N-representability conditions along a potential curve: starting from two C–H σ bonds of isopropylamine with its C3–H11 bond stretched to 1.25 Å

We compare three geometries.
A. Isopropylamine (C₃H₉N, SMILES CC(C)N, with its heavy atoms numbered from the left), with its C3–H11 bond stretched from 1.09 to 1.25 Å. Bond lengths in Å: C3–H10 1.09.
B. Isopropylamine, with its C3–H11 bond stretched from 1.09 to 1.45 Å. Bond lengths in Å: C3–H10 1.09.
C. Isopropylamine, with its C3–H11 bond stretched from 1.09 to 2.45 Å. Bond lengths in Å: C3–H10 1.09.

We keep 4 electrons in 4 localized RHF/6-31G orbitals, and freeze the other 30. Filled in the mean field: 1 = σ(C3–H10), 2 = σ(C3–H11). Empty: 3 = σ*(C3–H11), 4 = σ*(C3–H10).

H = Σ h_pq E_pq + ½ Σ (pq|rs)(E_pq E_rs − δ_qr E_ps), where E_pq = a_p†a_q + b_p†b_q, and a and b annihilate up and down electrons. Our bounds are for this finite model, defined by these rounded integrals, with h_pq = h_qp, (pq|rs) = (qp|rs) = (rs|pq) and all others zero. Repulsion integrals under 8 were replaced by their mean field. All energies are in millihartree. H leaves out the nuclear repulsion and the frozen electrons' energy, which change with the geometry, so only the gaps can be compared between geometries. Each integral is given at A/B/C.
h11 = −2105/−2081/−1981, h22 = −1963/−1791/−1305, h33 = −1327/−1358/−1312, h44 = −1237/−1200/−1083, h12 = −131/−110/−22, h13 = −55/−52/−33, h14 = −157/−140/−95, h23 = −176/−185/−202, h24 = −45/−41/−38, h34 = −48/−54/−64
(11|11) = 681/685/692, (11|22) = 388/368/290, (11|33) = 407/400/385, (11|44) = 634/635/639, (22|22) = 619/559/413, (22|33) = 591/548/410, (22|44) = 394/370/284, (33|33) = 609/577/472, (33|44) = 416/404/379, (44|44) = 637/638/639
(12|12) = 17/17/14, (13|13) = 21/22/27, (14|14) = 158/158/159, (23|23) = 159/159/160, (24|24) = 18/16/10, (34|34) = 21/21/21
(11|12) = 16/10/−11, (11|23) = 101/108/130, (11|24) = 27/26/26, (11|34) = 9/8/0, (22|12) = 22/23/15, (22|13) = 27/26/16, (22|14) = 86/76/47, (22|23) = −9/−13/−40, (22|34) = 8/8/9, (33|12) = 16/18/13, (33|13) = 21/21/13, (33|14) = 98/94/87, (33|23) = 0/0/34, (44|12) = 10/0/−12, (44|14) = −11/−12/−15, (44|23) = 107/112/128, (44|24) = 20/20/24
(12|13) = 17/18/19, (12|14) = 9/11/15, (12|24) = 15/12/0, (12|34) = 15/14/13, (13|24) = 14/13/11, (13|34) = 18/18/20, (14|23) = 42/43/43, (14|24) = 0/−8/−10, (23|24) = 0/0/9, (23|34) = 0/0/−8, (24|34) = 18/16/12

We want one set of conditions that bounds the energy E of the lowest singlet well at all three geometries. Which are needed where? The variational 2-RDM (two-electron reduced density matrix) lower bound, or bootstrap, is a semidefinite program. Its unknowns are the one- and two-body moments (expectation values), and it minimizes ⟨H⟩ under conditions that the true state meets. The moments that it finds, the minimizer, need not be those of any state. They can be taken real, and averaged over spin rotations. We start with the sum rules ⟨N⟩ = 4, ⟨E_pq N⟩ = 4⟨E_pq⟩ and ⟨S²⟩ = 0, and with ⟨O†O⟩ ≥ 0 for every O that removes two electrons (the P condition), adds two (Q) or moves one (G). At each step we try further conditions, going on to larger ones, up to a limit, if none gains much. We shortlist them by their results, and from that list keep the cheapest that lowers the largest gap at least half as much as the best.

For orbital 1, say, α1 = a1†a1, β1 = b1†b1, α1′ = 1 − α1, n1 = E11, m1 = 2 − n1, S1 is its spin, and z1, s1 and d1 project on zero, single and double occupation. Numbers are computed in floating point unless they are called proved. Proved bounds are rounded outwards. Unproved energies and gains can be off by 1 in their last digit, as we round them so that they add up. Working uses the printed numbers, an expectation value given without working uses the unrounded moments, and a 0 may be a small number rounded.

The upper bounds come from trial states. Their main configurations are given as the number of electrons in each orbital, with their weights rounded down.
At A, the lowest singlet eigenvector is at −5354.037, with 2200 97.6%, 2020 1.3%, 0202 0.80%, 1111 0.14%.
At B, the lowest singlet eigenvector is at −5104.214, with 2200 96.6%, 2020 2.2%, 0202 0.78%, 1111 0.16%, 0022 0.02%.
At C, the lowest singlet eigenvector is at −4414.364, with 2200 85.5%, 2020 12.1%, 2110 0.97%, 0202 0.69%, 1111 0.22%, 2011 0.18%.

Step 1. P, Q and G leave gaps of 1.241, 1.263 and 2.020.

We look at A. We show a few of the moments, rounded, in units of 10⁻⁴. We mostly pick ones that differ a lot from the trial state's, or that a test below depends on.
moment | meaning | trial state | minimizer
m1m2 | holes in σ(C3–H10) times holes in σ(C3–H11) | 21 | 51
m1n3 | holes in σ(C3–H10) times electrons in σ*(C3–H11) | 25 | 51
m2n3 | holes in σ(C3–H11) times electrons in σ*(C3–H11) | 559 | 586
m2n4 | holes in σ(C3–H11) times electrons in σ*(C3–H10) | 23 | 50
n3n4 | electrons in σ*(C3–H11) times electrons in σ*(C3–H10) | 20 | 50
E32² | a pair from σ(C3–H11) to σ*(C3–H11) | −2311 | −2369
E41² | a pair from σ(C3–H10) to σ*(C3–H10) | −1799 | −1868
Against the trial state, the minimizer changes the terms of H that move no electrons by +1.18. Among the others, it saves most on moving a pair from σ(C3–H10) to σ*(C3–H10) (−1.08), then a pair from σ(C3–H11) to σ*(C3–H11) (−0.92).
With K = n3 + n4 electrons excited, ⟨K(K − 1)⟩/⟨K⟩ would be 1 for double excitations alone. It is 1.02 in the trial state and 1.18 in the minimizer, whose excitations come in larger bunches.

To find the numbered tests, we scan thousands of simple inequalities at the minimizer, and pick a few that it breaks, favouring short ones with a large estimated gain.

Erdahl's T1 condition is ⟨O†O + OO†⟩ ≥ 0 for any sum O of products of three annihilators. The three-body terms cancel.
(1) This tests the amplitude for moving two electrons from σ(C3–H10) and σ*(C3–H11) to σ(C3–H11) and σ*(C3–H10) with the T1 operators u = a2a3b4, v = a1a4b4 and w = a1a3b3, writing (u,v) for ⟨u†v + vu†⟩.
(u,u) = ⟨α2α3β4 + α2′α3′β4′⟩ = ⟨½ m2 − ¼ m2n3 − ¼ m2n4 + ¼ n3n4 + ⅓ S2·S3 − ⅓ S2·S4 − ⅓ S3·S4⟩ = ½(297) − ¼(586) − ¼(50) + ¼(50) + ⅓(−5) − ⅓(4) − ⅓(−4) ≈ 0.3
(v,v) = ⟨α1α4β4 + α1′α4′β4′⟩ = ⟨½ m1 + d4 − ½ m1n4⟩ = ½(188) + 91 − ½(369) = 0.5
(w,w) = ⟨α1α3β3 + α1′α3′β3′⟩ = ⟨½ m1 + d3 − ½ m1n3⟩ = ½(188) + 145 − ½(51) = 213.5
(u,v) = ⟨a1†a4†a3a2⟩ = ⟨⅙ E12E43 − ⅙ E42E13⟩ = ⅙(−7) − ⅙(−6) ≈ −0.2
(u,w) = ⟨a2†b4†b3a1⟩ = ⟨⅓ E21E43 + ⅙ E41E23⟩ = ⅓(−162) + ⅙(127) ≈ −33
(v,w) = ⟨a4†b4†b3a3⟩ = ⟨½ E43²⟩ = ½(63) = 31.5
For O = 5u − 3v + w, (O,O) = 25(0.3) + 9(0.5) + 213.5 − 30(−0.2) + 10(−33) − 6(31.5) = −287.5, which is impossible. The trial state gives 10.9.

We look at B.
moment | meaning | trial state | minimizer
z2 | σ(C3–H11) empty | 232 | 242
m1m2 | holes in σ(C3–H10) times holes in σ(C3–H11) | 28 | 66
n3n4 | electrons in σ*(C3–H11) times electrons in σ*(C3–H10) | 26 | 65
E41² | a pair from σ(C3–H10) to σ*(C3–H10) | −1792 | −1859
E21E43 | electrons from σ(C3–H10) to σ(C3–H11) and from σ*(C3–H11) to σ*(C3–H10) | −178 | −224
Against the trial state, the minimizer changes the terms of H that move no electrons by +1.17. Among the others, it saves most on moving a pair from σ(C3–H10) to σ*(C3–H10) (−1.06), then a pair from σ(C3–H11) to σ*(C3–H11) (−0.79), then two electrons from σ(C3–H10) and σ(C3–H11) to σ*(C3–H11) and σ*(C3–H10) (−0.56).

T2 is like T1, but for products of a creator followed by two annihilators.
(2) This tests the amplitude for moving two electrons from σ(C3–H10) and σ*(C3–H11) to σ(C3–H11) and σ*(C3–H10) with the T2 operators u = b2†a2a3, v = b2†a1a4 and w = b1†a2a4.
(u,u) = ⟨α2β2′α3 + α2′β2α3′⟩ = ⟨½ m2 − z2 + ⅔ S2·S3⟩ = ½(493) − 242 + ⅔(−6) = 0.5
(v,v) = ⟨α1β2′α4 + α1′β2α4′⟩ = ⟨½ m1 − ¼ m1m2 − ¼ m1n4 + ¼ m2n4 + ⅓ S1·S2 + ⅓ S1·S4 + ⅓ S2·S4⟩ = ½(192) − ¼(66) − ¼(373) + ¼(66) + ⅓(−7) + ⅓(−6) + ⅓(6) ≈ 0.4
(w,w) = ⟨β1′α2α4 + β1α2′α4′⟩ = ⟨½ m2 − ¼ m1m2 + ¼ m1n4 − ¼ m2n4 + ⅓ S1·S2 + ⅓ S1·S4 + ⅓ S2·S4⟩ = ½(493) − ¼(66) + ¼(373) − ¼(66) + ⅓(−7) + ⅓(−6) + ⅓(6) ≈ 304
(u,v) = ⟨a1†a4†a3a2⟩ = ⟨⅙ E12E43 − ⅙ E42E13⟩ = ⅙(−9) − ⅙(−7) ≈ −0.3
(u,w) = ⟨−a4†b2†b1a3⟩ = ⟨−⅓ E21E43 − ⅙ E41E23⟩ = −⅓(−224) − ⅙(169) = 46.5
(v,w) = ⟨−a2†b2†b1a1⟩ = ⟨−½ E21²⟩ = −½(75) = −37.5
For O = 5u − 3v − w, (O,O) = 25(0.5) + 9(0.4) + 304 − 30(−0.3) − 10(46.5) + 6(−37.5) ≈ −361, which is impossible. The trial state gives 53.

We look at C.
moment | meaning | trial state | minimizer
m1m2 | holes in σ(C3–H10) times holes in σ(C3–H11) | 75 | 167
m1n3 | holes in σ(C3–H10) times electrons in σ*(C3–H11) | 81 | 170
m2n3 | holes in σ(C3–H11) times electrons in σ*(C3–H11) | 5083 | 5147
n3n4 | electrons in σ*(C3–H11) times electrons in σ*(C3–H10) | 93 | 188
E41² | a pair from σ(C3–H10) to σ*(C3–H10) | −1792 | −1893
Against the trial state, the minimizer changes the terms of H that move no electrons by +2.18. Among the others, it saves most on moving a pair from σ(C3–H10) to σ*(C3–H10) (−1.60), then two electrons from σ(C3–H10) and σ(C3–H11) to σ*(C3–H11) and σ*(C3–H10) (−1.28), then a pair from σ(C3–H10) to σ*(C3–H11) (−0.94).

(3) An odd number of electrons in σ(C3–H11), σ*(C3–H11) and σ*(C3–H10) leaves a net spin. With Y = m2 − n3 + n4 − 1 and T = S2 + S3 + S4, Y + 2Tz is odd, so its square is at least 1, and averaging over rotations gives 3Y² + 4T² ≥ 3.
⟨Y²⟩ = ⟨1 − m2 + 3 n3 − n4 + 2 z2 + 2 d3 + 2 d4 − 2 m2n3 + 2 m2n4 − 2 n3n4⟩ = 9979
⟨T²⟩ = ⟨¾ s2 + ¾ s3 + ¾ s4 + 2 S2·S3 + 2 S2·S4 + 2 S3·S4⟩ = 10
⟨3Y² + 4T² − 3⟩ = 3(9979) + 4(10) − 30000 = −23, which is impossible. The trial state gives 51.

(4) This tests the amplitude for moving two electrons from σ(C3–H10) and σ*(C3–H11) to σ(C3–H11) and σ*(C3–H10) with the T1 operators u = b1a2a3, v = a1b1a4 and w = a2b2a4.
(u,u) = ⟨β1α2α3 + β1′α2′α3′⟩ = ⟨½ n3 + ¼ m1m2 − ¼ m1n3 − ¼ m2n3 − ⅓ S1·S2 − ⅓ S1·S3 + ⅓ S2·S3⟩ = ½(2627) + ¼(167) − ¼(170) − ¼(5147) − ⅓(−7) − ⅓(4) + ⅓(−75) = 2
(v,v) = ⟨α1β1α4 + α1′β1′α4′⟩ = ⟨½ n4 + z1 − ½ m1n4⟩ = ½(232) + 101 − ½(414) = 10
(w,w) = ⟨α2β2α4 + α2′β2′α4′⟩ = ⟨½ n4 + z2 − ½ m2n4⟩ = ½(232) + 1270 − ½(202) = 1285
(u,v) = ⟨−a1†a4†a3a2⟩ = ⟨−⅙ E12E43 + ⅙ E42E13⟩ = −⅙(−14) + ⅙(−1) ≈ 2.2
(u,w) = ⟨−a4†b2†b1a3⟩ = ⟨−⅓ E21E43 − ⅙ E41E23⟩ = −⅓(−553) − ⅙(305) = 133.5
(v,w) = ⟨a2†b2†b1a1⟩ = ⟨½ E21²⟩ = ½(182) = 91
For O = 10u + 3v − w, (O,O) = 100(2) + 9(10) + 1285 + 60(2.2) − 20(133.5) − 6(91) = −1509, which is impossible. The trial state gives 491. Mixing in 1509/2000 ≈ 75% of the trial state would repair it, so alone it can close at most that much of the gap.

Braces limit O to some orbitals. Three sets in braces give the orbitals for each of O's three factors. Doublet or quartet limits O to that spin. We can ask that a few orbitals have a positive reduced density matrix, with only the electron numbers and spins that the other orbitals can complete. Its higher moments are new unknowns, shared with any other condition on those orbitals.
A condition's cost is its number of Lagrange multipliers: one for an equation or inequality, and r(r + 1)/2 for each spin block with r rows, which makes 424 for P, Q and G. Its gain is the rise in the bound when we add it and solve again.
To search for good orbitals for a type of condition, we estimate the gains of many choices at one geometry, solve with up to three of the most promising, and list the best at that geometry. Other candidates may just take the orbitals of a numbered test. In all we solve with 14 conditions, and list 10.
condition | cost | gain at A | gain at B | gain at C | largest gap
(1) alone | 1 | 0.773 | 0.534 | 0.000 | 2.020
(2) alone | 1 | 0.799 | 0.660 | 0.223 | 1.797
(4) alone | 1 | 0.365 | 0.342 | 0.533 | 1.487
T1 on {2,3} | 3 | 0.000 | 0.000 | 0.040 | 1.980
T1 on {1,2} | 3 | 0.000 | 0.000 | 0.000 | 2.020
(2) with any coefficients | 6 | 0.890 | 0.774 | 0.472 | 1.548
doublet T2 on {3}†{4}{1,4} | 6 | 0.042 | 0.052 | 0.039 | 1.981
(3) for every choice of orbitals | 12 | 0.000 | 0.000 | 0.018 | 2.002
density matrix of {1,4} | 15 | 0.000 | 0.000 | 0.023 | 1.997
(4) for every choice of orbitals | 24 | 0.494 | 0.479 | 0.554 | 1.466
We keep (4) alone, and the gaps become 0.876, 0.921 and 1.487.

Step 2. The largest gap is at C.
moment | meaning | trial state | minimizer
m1m2 | holes in σ(C3–H10) times holes in σ(C3–H11) | 75 | 187
m1n3 | holes in σ(C3–H10) times electrons in σ*(C3–H11) | 81 | 189
m1n4 | holes in σ(C3–H10) times electrons in σ*(C3–H10) | 354 | 396
E21² | a pair from σ(C3–H10) to σ(C3–H11) | 95 | 140
E31E42 | electrons from σ(C3–H10) to σ*(C3–H11) and from σ(C3–H11) to σ*(C3–H10) | −270 | −610

(5) This tests the amplitude for moving an electron from σ*(C3–H11) to σ*(C3–H10) with the T1 operators u = a1b1a4, v = a1b1a3 and w = a2b2a4.
(u,u) = ⟨α1β1α4 + α1′β1′α4′⟩ = ⟨½ n4 + z1 − ½ m1n4⟩ = ½(229) + 90 − ½(396) = 6.5
(v,v) = ⟨α1β1α3 + α1′β1′α3′⟩ = ⟨½ n3 + z1 − ½ m1n3⟩ = ½(2633) + 90 − ½(189) = 1312
(w,w) = ⟨α2β2α4 + α2′β2′α4′⟩ = ⟨½ n4 + z2 − ½ m2n4⟩ = ½(229) + 1261 − ½(218) = 1266.5
(u,v) = ⟨a4†a3 − a4†a3α1′ − a4†a3β1′⟩ = ⟨½ E43 − ½ E43m1⟩ = ½(241) − ½(0) = 120.5
(u,w) = ⟨a2†b2†b1a1⟩ = ⟨½ E21²⟩ = ½(140) = 70
(v,w) = 0
For O = 20u − 2v − w, (O,O) = 400(6.5) + 4(1312) + 1266.5 − 80(120.5) − 40(70) + 4(0) = −3325.5, which is impossible. The trial state gives 617. So alone it can close at most 3325.5/3942.5 ≈ 84% of the gap.

We solve with 9 conditions, and list 5.
condition | cost | gain at A | gain at B | gain at C | largest gap
(5) alone | 1 | 0.023 | 0.024 | 0.286 | 1.201
T1 on {2,3} | 3 | 0.001 | 0.000 | 0.001 | 1.486
(5) with any coefficients | 6 | 0.294 | 0.264 | 0.314 | 1.173
density matrix of {2,4} | 15 | 0.076 | 0.076 | 0.001 | 1.486
doublet T2 on {4}†{2,3}{2,4} | 28 | 0.034 | 0.033 | 0.019 | 1.468
We keep (5) alone, and the gaps become 0.853, 0.897 and 1.201.

Step 3. The largest gap is at C.
moment | meaning | trial state | minimizer
m1m2 | holes in σ(C3–H10) times holes in σ(C3–H11) | 75 | 160
m1n3 | holes in σ(C3–H10) times electrons in σ*(C3–H11) | 81 | 165
m2n4 | holes in σ(C3–H11) times electrons in σ*(C3–H10) | 115 | 198
E21E43 | electrons from σ(C3–H10) to σ(C3–H11) and from σ*(C3–H11) to σ*(C3–H10) | −379 | −540
E31E42 | electrons from σ(C3–H10) to σ*(C3–H11) and from σ(C3–H11) to σ*(C3–H10) | −270 | −492

(6) This tests the amplitude for moving an electron from σ*(C3–H11) to σ*(C3–H10) with the T1 operators u = a2a3b4, v = a1a3b3 and w = a2a4b4.
(u,u) = ⟨α2α3β4 + α2′α3′β4′⟩ = ⟨½ m2 − ¼ m2n3 − ¼ m2n4 + ¼ n3n4 + ⅓ S2·S3 − ⅓ S2·S4 − ⅓ S3·S4⟩ = 15
(v,v) = ⟨α1α3β3 + α1′α3′β3′⟩ = ⟨½ m1 + d3 − ½ m1n3⟩ = 1275
(w,w) = ⟨α2α4β4 + α2′α4′β4′⟩ = ⟨½ m2 + d4 − ½ m2n4⟩ = 1320
(u,v) = ⟨a2†b4†b3a1⟩ = ⟨⅓ E21E43 + ⅙ E41E23⟩ = −126
(u,w) = ⟨−a4†a3α2′ + a4†a3β4⟩ = ⟨½ E43n4 − ⅙ E43m2 − ⅙ E42E23⟩ = −129
(v,w) = 0
For O = 11u + v + w, (O,O) = 121(15) + 1275 + 1320 + 22(−126) + 22(−129) + 2(0) = −1200, which is impossible. The trial state gives 507.

(7) This tests the amplitude for moving two electrons from σ(C3–H10) and σ*(C3–H11) to σ(C3–H11) and σ*(C3–H10) with the T2 operators u = b4†a1a4, v = b3†a2a3 and w = b3†a2a4.
(u,u) = ⟨α1α4β4′ + α1′α4′β4⟩ = ⟨½ n4 − d4 + ⅔ S1·S4⟩ = 15
(v,v) = ⟨α2α3β3′ + α2′α3′β3⟩ = ⟨½ n3 − d3 + ⅔ S2·S3⟩ = 17
(w,w) = ⟨α2β3′α4 + α2′β3α4′⟩ = ⟨½ n4 + ¼ m2n3 − ¼ m2n4 − ¼ n3n4 + ⅓ S2·S3 + ⅓ S2·S4 + ⅓ S3·S4⟩ = 1275
(u,v) = 0
(u,w) = ⟨−a2†b4†b3a1⟩ = ⟨−⅓ E21E43 − ⅙ E41E23⟩ = 126
(v,w) = ⟨a4†a3 − a4†a3α2′ − a4†a3β3⟩ = ⟨½ E43 − ½ n3E43 − ⅙ E43m2 − ⅙ E42E23⟩ = −122
For O = 6u − 5v − w, (O,O) = 36(15) + 25(17) + 1275 − 60(0) − 12(126) + 10(−122) = −492, which is impossible. The trial state gives 306.

T2′ extends T2 by letting each of its two squares add its own single annihilators, on any of the same orbitals, to O.
We solve with 23 conditions, and list 11.
condition | cost | gain at A | gain at B | gain at C | largest gap
T1 on {1,4} | 3 | 0.013 | 0.004 | 0.000 | 1.201
T1 on {2,3} | 3 | 0.000 | 0.000 | 0.000 | 1.201
(6) with any coefficients | 6 | 0.203 | 0.185 | 0.075 | 1.126
density matrix of {1,2} | 15 | 0.005 | 0.006 | 0.000 | 1.201
doublet T2 on {1,2,4}†{2}{4} | 21 | 0.017 | 0.019 | 0.000 | 1.201
(7) for every choice of orbitals | 24 | 0.046 | 0.027 | 0.068 | 1.133
(6) for every choice of orbitals | 24 | 0.039 | 0.029 | 0.075 | 1.126
T1 on {1,3,4} | 37 | 0.169 | 0.175 | 0.192 | 1.009
T2 on {3,4}†{4}{1,2} | 46 | 0.302 | 0.230 | 0.091 | 1.110
density matrix of {1,2,4} | 78 | 0.495 | 0.429 | 0.501 | 0.700
T2′ on {4}†{1,2}{3,4} | 146 | 0.343 | 0.250 | 0.145 | 1.056
We keep the density matrix of {1,2,4}, and the gaps become 0.358, 0.468 and 0.700.

Step 4. The largest gap is at C.
moment | meaning | trial state | minimizer
m1m2 | holes in σ(C3–H10) times holes in σ(C3–H11) | 75 | 113
m1n3 | holes in σ(C3–H10) times electrons in σ*(C3–H11) | 81 | 126
E41² | a pair from σ(C3–H10) to σ*(C3–H10) | −1792 | −1825
E21n3 | an electron from σ(C3–H10) to σ(C3–H11), times electrons in σ*(C3–H11) | −50 | −80
E41E32 | electrons from σ(C3–H10) to σ*(C3–H10) and from σ(C3–H11) to σ*(C3–H11) | −592 | −699

(8) This tests the amplitude for moving two electrons from σ(C3–H10) and σ*(C3–H11) to σ(C3–H11) and σ*(C3–H10) with the T1 operators u = b1a2a3, v = a2b2a3 and w = a2b2a4.
(u,u) = ⟨β1α2α3 + β1′α2′α3′⟩ = ⟨½ n3 + ¼ m1m2 − ¼ m1n3 − ¼ m2n3 − ⅓ S1·S2 − ⅓ S1·S3 + ⅓ S2·S3⟩ = 8
(v,v) = ⟨α2β2α3 + α2′β2′α3′⟩ = ⟨½ n3 + z2 − ½ m2n3⟩ = 10
(w,w) = ⟨α2β2α4 + α2′β2′α4′⟩ = ⟨½ n4 + z2 − ½ m2n4⟩ = 1287
(u,v) = ⟨b2†b1α2′ − b2†b1α3⟩ = ⟨½ m2E21 − ⅓ E21n3 − ⅙ E31E23⟩ = −3
(u,w) = ⟨−a4†b2†b1a3⟩ = ⟨−⅓ E21E43 − ⅙ E41E23⟩ = 102
(v,w) = ⟨a4†a3 − a4†a3α2′ − a4†a3β2′⟩ = ⟨½ E43 − ½ E43m2⟩ = −100
For O = 9u − 6v − w, (O,O) = 81(8) + 36(10) + 1287 − 108(−3) − 18(102) + 12(−100) = −417, which is impossible. The trial state gives 150.

We solve with 19 conditions, and list 8.
condition | cost | gain at A | gain at B | gain at C | largest gap
T1 on {2}{1,2}{3,4} | 24 | 0.105 | 0.054 | 0.087 | 0.613
(8) for every choice of orbitals | 24 | 0.026 | 0.017 | 0.076 | 0.624
T1 on {1,2,3} | 37 | 0.034 | 0.045 | 0.085 | 0.615
density matrix of {1,2,3} | 78 | 0.085 | 0.100 | 0.285 | 0.415
doublet T2 on {2,3}†{1,4}{1,2,4} | 136 | 0.131 | 0.177 | 0.141 | 0.559
T2′ on {3,4}†{3}{1,2} | 146 | 0.154 | 0.173 | 0.003 | 0.697
T2 on {2,3}†{1,4}{2,3} | 172 | 0.231 | 0.262 | 0.106 | 0.594
T2′ on {1,2}†{2}{2,3,4} | 181 | 0.085 | 0.026 | 0.082 | 0.618
We keep the density matrix of {1,2,3}, and the gaps become 0.273, 0.368 and 0.415.

Step 5. The largest gap is at C. The unit is now 10⁻⁵.
moment | meaning | trial state | minimizer
m1m2 | holes in σ(C3–H10) times holes in σ(C3–H11) | 749 | 1009
m1n3 | holes in σ(C3–H10) times electrons in σ*(C3–H11) | 808 | 1085
m1n4 | holes in σ(C3–H10) times electrons in σ*(C3–H10) | 3545 | 3726
S3·S4 | spin correlation of σ*(C3–H11) and σ*(C3–H10) | −298 | −220
E41E32 | electrons from σ(C3–H10) to σ*(C3–H10) and from σ(C3–H11) to σ*(C3–H11) | −5919 | −6766

(9) This tests the amplitude for moving an electron from σ*(C3–H11) to σ*(C3–H10) with the T1 operators u = a1b1a4, v = a2b2a3 and w = a1b1a3.
(u,u) = ⟨α1β1α4 + α1′β1′α4′⟩ = ⟨½ n4 + z1 − ½ m1n4⟩ = 97
(v,v) = ⟨α2β2α3 + α2′β2′α3′⟩ = ⟨½ n3 + z2 − ½ m2n3⟩ = 91
(w,w) = ⟨α1β1α3 + α1′β1′α3′⟩ = ⟨½ n3 + z1 − ½ m1n3⟩ = 13374
(u,v) = 0
(u,w) = ⟨a4†a3 − a4†a3α1′ − a4†a3β1′⟩ = ⟨½ E43 − ½ E43m1⟩ = 1080
(v,w) = ⟨a2†b2†b1a1⟩ = ⟨½ E21²⟩ = 469
For O = 19u + 9v − 2w, (O,O) = 361(97) + 81(91) + 4(13374) + 342(0) − 76(1080) − 36(469) = −3080, which is impossible. The trial state gives 3991.

(10) This tests the amplitude for moving an electron from σ*(C3–H11) to σ*(C3–H10) with the T2 operators u = b1†a2a3, v = b1†a1a3 and w = b1†a2a4.
(u,u) = ⟨β1′α2α3 + β1α2′α3′⟩ = ⟨½ m2 − ¼ m1m2 + ¼ m1n3 − ¼ m2n3 + ⅓ S1·S2 + ⅓ S1·S3 + ⅓ S2·S3⟩ = 97
(v,v) = ⟨α1β1′α3 + α1′β1α3′⟩ = ⟨½ m1 − z1 + ⅔ S1·S3⟩ = 148
(w,w) = ⟨β1′α2α4 + β1α2′α4′⟩ = ⟨½ m2 − ¼ m1m2 + ¼ m1n4 − ¼ m2n4 + ⅓ S1·S2 + ⅓ S1·S4 + ⅓ S2·S4⟩ = 13374
(u,v) = ⟨−a2†a1 + a2†a1β1′ + a2†a1α3⟩ = ⟨−½ E21 + ½ E21m1 + ⅙ E21n3 − ⅙ E31E23⟩ = 46
(u,w) = ⟨a4†a3β1′ − a4†a3α2′⟩ = ⟨⅓ E43m1 − ⅙ E43m2 − ⅙ E41E13 − ⅙ E42E23⟩ = −1080
(v,w) = ⟨a2†a4†a3a1⟩ = ⟨⅙ E21E43 − ⅙ E41E23⟩ = −1188
For O = 14u + 11v + 2w, (O,O) = 196(97) + 121(148) + 4(13374) + 308(46) + 56(−1080) + 44(−1188) = −8168, which is impossible. The trial state gives 8893.

We solve with 18 conditions, and list 12.
condition | cost | gain at A | gain at B | gain at C | largest gap
(9) with any coefficients | 6 | 0.000 | 0.000 | 0.034 | 0.381
(10) for every choice of orbitals | 24 | 0.000 | 0.000 | 0.039 | 0.376
T2 on {2,3,4}†{3}{4} | 27 | 0.000 | 0.000 | 0.006 | 0.409
T1 on {2,3,4} | 37 | 0.000 | 0.000 | 0.024 | 0.391
T1 on {1,3,4} | 37 | 0.000 | 0.000 | 0.091 | 0.368
T2 on {1}†{1,2}{3,4} | 46 | 0.076 | 0.034 | 0.046 | 0.369
quartet T2 on {2,4}†{1,3,4}{2,3,4} | 78 | 0.228 | 0.285 | 0.252 | 0.163
doublet T2 on {1,4}†{2,3}{2,3,4} | 136 | 0.169 | 0.207 | 0.080 | 0.335
density matrices of {1,3,4} and {2,3,4} | 156 | 0.035 | 0.064 | 0.153 | 0.304
T2 on {3,4}†{1,2}{3,4} | 172 | 0.186 | 0.200 | 0.016 | 0.399
all of T1 | 220 | 0.246 | 0.336 | 0.388 | 0.032
T2 on {1,3}†{2,3}{1,2,4} | 308 | 0.202 | 0.214 | 0.282 | 0.154
We keep quartet T2 on {2,4}†{1,3,4}{2,3,4}, and the gaps become 0.045, 0.083 and 0.163.

The non-parallelity error, the largest gap less the smallest, has gone from 0.779 to 0.118. For comparison, P, Q and G would leave 0.046, 0.054 and 0.077 with all of T1 at a cost of 220, or 0.003, 0.001 and 0.000 with all of T2′ at a cost of 2928.

For the conditions that we kept, the Lagrange multipliers write H as a constant plus terms with nonnegative expectation values (a sum-of-squares certificate, too long to print). Rounding them and the trial states, checking in exact arithmetic and rounding the result outwards proves −5354.082 ≤ E(A) ≤ −5354.036, −5104.297 ≤ E(B) ≤ −5104.213 and −4414.527 ≤ E(C) ≤ −4414.363.
Evaluating the certificate in the trial state shows where the remaining gap at C is, rounded so as to add up: 0.029 in P, 0.032 in Q, 0.056 in G, 0.006 in the density matrix of {1,2,4}, 0.014 in the density matrix of {1,2,3} and 0.026 in quartet T2 on {2,4}†{1,3,4}{2,3,4}. The other conditions have under 0.001 each.